Moment bounds for a linear bridge between formally t₂g² and t₂g³ ions

The cluster has eight orbitals and nine electrons, with model parameters in eV:
- ions A and B: orbitals xz, yz and xy at ε = −5.8; U = 4, J = 0.8
- ligand L: orbitals x and y at ε = −8; U = 4, J = 0.8
Each atom has Σ εᵢnᵢ + U Σ nᵢ↑nᵢ↓, plus Kanamori's (U − 5J/2)nᵢnⱼ − 2J Sᵢ·Sⱼ + J(c†ᵢ↑c†ᵢ↓cⱼ↓cⱼ↑ + h.c.) for each pair of its orbitals. The hopping −t Σσ (c†ᵢσ cⱼσ + h.c.) has t = 0.4 for A(xz)–L(x), A(yz)–L(y), B(xz)–L(x) and B(yz)–L(y).

E(S) is this finite model's lowest energy with total spin S, measured from −41.2 eV, the rounded minimum without hopping. Do high-degree operators on single atoms or bilinears between atoms give the better lower bound?

Bounds are rounded outwards (lower ones down, upper ones up). Gaps and percentages come from the printed numbers.

Writing n(s) for n electrons with spin s, the interacting atoms have these lowest energies at and near their fillings:
- A and B: 2(0) at −8.4; 2(1) at −10; 3(1/2) at −10.2; 3(3/2) at −12.6; 4(0) at −8; 4(1) at −9.6
- L: 1(1/2) at −8; 2(0) at −12.8; 2(1) at −14.4; 3(1/2) at −16; 4(0) at −16

Without hopping, a lowest state has 3(3/2) on A, 3(1/2) on L and 3(3/2) on B, at −12.6 − 16 − 12.6. With it, numerical eigenvectors give E(1/2) ≤ −0.20520, E(3/2) ≤ −0.23076, E(5/2) ≤ −0.25567 and E(7/2) ≤ −0.0685. For certified lower bounds we minimize ⟨H⟩ over symmetric moments that make ⟨X†Y⟩ positive semidefinite for X and Y in one list for the whole cluster, in a state annihilated by Σnᵢ − 9, by the total Sᶻ − S and S⁺, and by operators that lead to an impossible sector. The list always has 1, c, c† and the bilinears within each atom.

One route adds the bilinears between atoms, which gives the D, Q and G conditions. The other makes each interacting atom's density matrix positive, and adds the spin-½ parts of its cubic operators c†cc and quintic ones c†c†ccc, with adjoints, in which just one orbital, a hopping one, appears an odd number of times. For example, with A's orbitals numbered in order, the commutator of c₁↑ with that atom's energy is −5.8c₁↑ + 4n₁↓c₁↑ + 1.6n₂↑c₁↑ + 2.4n₂↓c₁↑ − 0.8S⁻₂c₁↓ + 0.8c†₁↓c₂↓c₂↑ + 1.6n₃↑c₁↑ + 2.4n₃↓c₁↑ − 0.8S⁻₃c₁↓ + 0.8c†₁↓c₃↓c₃↑. Spin dressing adds Sᶻc↑ + S⁻c↓, with an ion's spin and another atom's hopping electron.

constraints | moments for each S | seconds | E(1/2) ≥ | E(3/2) ≥ | E(5/2) ≥ | gap/|E(5/2)|
atomic density matrices | 135, 135, 135 | 0.7 | −1.960 | −1.801 | −1.403 | 449%
those + cubic | 283, 283, 283 | 1.5 | −0.496 | −0.474 | −0.377 | 47%
those + cubic + quintic | 1373, 1373, 1373 | 29 | −0.423 | −0.411 | −0.3488 | 36%
DQG | 208, 208, 208 | 1.1 | −0.309 | −0.3165 | −0.2574 | 0.68%
DQG + atomic density matrices | 249, 249, 249 | 2.1 | −0.309 | −0.3163 | −0.2574 | 0.68%
both routes | 1451, 1451, 1451 | 31 | −0.3037 | −0.3082 | −0.25643 | 0.30%
both + spin dressing | 1659, 1659, 1659 | 44 | −0.2612 | −0.2793 | −0.25643 | 0.30%

For the sextet, which hopping takes down to −0.256 eV, the atomic route leaves 54 times the gap that DQG does. The trial states put the quartet 24.91 meV above the sextet, but the best bracket on E(3/2) is 48.54 meV wide, so the table doesn't prove that order. These are some uncertified optimal moments for S = 5/2, each rounded on its own, where a hop is Σσ (c†c + h.c.).

mean of | first row | with cubic | DQG | last row | trial state, symmetrized
electrons in A(xz) | 1.000 | 0.993 | 0.993 | 0.992 | 0.992
electrons in A(xy) | 1.000 | 1.000 | 1.000 | 1.000 | 1.000
electrons in L(x) | 1.500 | 1.514 | 1.515 | 1.515 | 1.516
spin squared on A | 3.708 | 3.640 | 3.683 | 3.683 | 3.684
hop A(xz)–L(x) | 0.919 | 0.462 | 0.321 | 0.319 | 0.317
spin product of A and B | 0.560 | 1.269 | 2.186 | 2.185 | 2.193

Scaling every hopping changes the comparison as follows.

S | factor | E(S) ≤ | with cubic | gap | DQG | gap
1/2 | 0.25 | −0.0127 | −0.0332 | 161% | −0.0197 | 55%
1/2 | 0.5 | −0.0509 | −0.1309 | 157% | −0.0784 | 54%
1/2 | 2 | −0.8347 | −1.681 | 101% | −1.152 | 38%
1/2 | 4 | −3.2515 | −4.796 | 48% | −3.802 | 17%
3/2 | 0.25 | −0.0143 | −0.0311 | 117% | −0.0202 | 41%
3/2 | 0.5 | −0.0575 | −0.1235 | 115% | −0.0804 | 40%
3/2 | 2 | −0.9176 | −1.625 | 77% | −1.169 | 27%
3/2 | 4 | −3.3844 | −4.678 | 38% | −3.779 | 12%
5/2 | 0.25 | −0.016043 | −0.0225 | 40% | −0.016065 | 0.14%
5/2 | 0.5 | −0.06414 | −0.0927 | 45% | −0.06434 | 0.31%
5/2 | 2 | −0.9890 | −1.337 | 35% | −0.9987 | 0.98%
5/2 | 4 | −3.3522 | −3.859 | 15% | −3.3694 | 0.51%